Freezing one spin at a time: a lower bound for a C₁₃H₁₃ cation with one hexagon in the Hubbard model

The neutral parent is C₁₃H₁₃, with the SMILES [CH2]c1cccc(C=C)c1C(=C)C=C. Its 13 carbons, numbered in that order, have one π orbital each, and the 13 bonds are 1–2–…–8, 9–10–11, 12–13, 2–9, 6–9 and 10–12. The Hamiltonian is H = −t Σ hᵢⱼ + U Σ nᵢ↑nᵢ↓, where hᵢⱼ = Σσ (c†ᵢσ cⱼσ + h.c.) hops along a bond. Here t = 1 and U = 2, so energies are in units of t.

We bound E₀, the lowest energy of this finite lattice model with 12 π electrons, from below using only 13×13 matrices.

Bounds are rounded outwards (lower ones down, upper ones up), unless marked “about”. Gaps and percentages come from the printed numbers.

The Hückel levels are ±2.354, ±1.716, ±1.533, ±1.136, ±0.779, ±0.516 and 0, so 12 free electrons close a shell below a gap of 0.516. Minimizing the one-body part and the interaction separately gives about −16.07. From above, the best determinant found, which breaks spin symmetry with |n↑ − n↓| up to 0.57, gives −10.493 and a matrix-product state of bond dimension 200 gives E₀ ≤ −11.455, a correlation energy of 0.962.

Every multiplet has a state with six electrons of each spin. Write H = H↑ + H↓, where H↑ has the up spins' one-body terms and half of the interaction. The down electrons don't move in H↑ (a Falicov–Kimball model), so its minimum is found by freezing them on six atoms, raising those by 1, and filling the lowest six levels. H↓ has the same minimum. There are 1,716 patterns, and all were bounded in interval arithmetic in 0.2 s. These are the lowest eight and the highest two. A bond is cut if just one of its ends holds a frozen electron.

frozen on | equivalent patterns | bonds cut | moving electrons there | energy ≥
{1, 3, 5, 9, 11, 12} | 1 | 11 | 1.48 | −6.0817
{1, 3, 5, 7, 9, 11} | 1 | 11 | 1.49 | −6.0807
{1, 3, 5, 7, 11, 12} | 1 | 10 | 1.49 | −6.0554
{1, 3, 7, 9, 11, 12} | 1 | 11 | 1.49 | −6.0536
{1, 5, 7, 9, 11, 12} | 1 | 11 | 1.50 | −6.0448
{1, 3, 5, 7, 9, 13} | 1 | 11 | 1.52 | −6.0321
{1, 3, 8, 9, 11, 12} | 1 | 10 | 1.52 | −6.0274
{1, 3, 5, 8, 11, 12} | 1 | 9 | 1.52 | −6.0239
{2, 7, 8, 10, 12, 13} | 1 | 6 | not unique | −5.2970
{6, 7, 8, 10, 12, 13} | 1 | 4 | not unique | −5.2894

With {1, 3, 5, 9, 11, 12} frozen, the filled levels are −1.973, −1.395, −1.240, −0.768, −0.476 and −0.230, and the next is 1.000. Before rounding, the filled levels add up to the table's first energy, so E₀ ≥ 2×(−6.0817) = −12.1634. That closes 85% of the distance from −16.07 to the upper bound and leaves 74% of the correlation energy.

Nothing yet makes the frozen and the moving electrons share one density, as the two spins do at Sᶻ = 0 in any multiplet. Adding Σ wᵢ(nᵢ↑ − nᵢ↓) to H↑ and subtracting it from H↓ leaves H unchanged, and keeps the halves mirror images. A moving electron now pays wᵢ and a frozen one −wᵢ. The table gives densities per spin and atom for the pattern above, each rounded on its own, and tuned values of w, with w₁ = 0.

atom | frozen | moving | trial state | w
1 | 1 | 0.15 | 0.36 | 0
2 | 0 | 0.66 | 0.46 | 0.18
3 | 1 | 0.27 | 0.45 | 0.12
4 | 0 | 0.69 | 0.47 | 0.14
5 | 1 | 0.28 | 0.44 | 0.1
6 | 0 | 0.66 | 0.48 | 0.15
7 | 0 | 0.48 | 0.50 | 0.15
8 | 0 | 0.60 | 0.49 | 0.11
9 | 1 | 0.29 | 0.44 | 0.12
10 | 0 | 0.67 | 0.47 | 0.15
11 | 1 | 0.19 | 0.45 | 0.06
12 | 1 | 0.30 | 0.50 | 0.15
13 | 0 | 0.76 | 0.49 | 0.11

lowest patterns now | bonds cut | filled levels' sum ≥ | Σw over the pattern | energy ≥
{3, 5, 7, 9, 11, 12} | 12 | −5.1833 | 0.7 | −5.8833
{2, 3, 5, 7, 11, 12} | 10 | −5.1223 | 0.76 | −5.8823
{2, 3, 7, 9, 11, 12} | 9 | −5.1021 | 0.78 | −5.8821
{2, 4, 7, 9, 11, 12} | 11 | −5.0810 | 0.8 | −5.8810
{1, 3, 7, 9, 11, 12} | 11 | −5.2810 | 0.6 | −5.8810
{2, 3, 5, 7, 9, 12} | 10 | −5.0609 | 0.82 | −5.8809

So E₀ ≥ 2×(−5.8833) = −11.7666, and the gap shrinks by 56%, to 32% of the correlation energy. For other U and electron numbers N the same steps give:

U | N | a lowest pattern at w = 0 | bonds cut | E₀ ≥ | with tuned w | E₀ ≤ (determinant)
−4 | 12 | {2, 4, 6, 8, 10, 13} | 13 | −32.562 | −32.293 | −30.010
0.5 | 12 | {1, 3, 5, 9, 11, 12} | 11 | −14.893 | −14.752 | −14.658
4 | 12 | {1, 3, 5, 9, 11, 12} | 11 | −9.821 | −9.344 | −6.886
8 | 12 | {1, 3, 5, 7, 11, 12} | 10 | −7.399 | −6.967 | −4.249
16 | 12 | {1, 3, 5, 8, 11, 12} | 9 | −5.662 | −5.255 | −2.922
2 | 10 | {1, 3, 8, 11, 13} | 6 | −12.806 | −12.190 | −11.161
2 | 14 | {2, 4, 6, 7, 8, 10, 13} | 11 | −10.164 | −9.767 | −8.493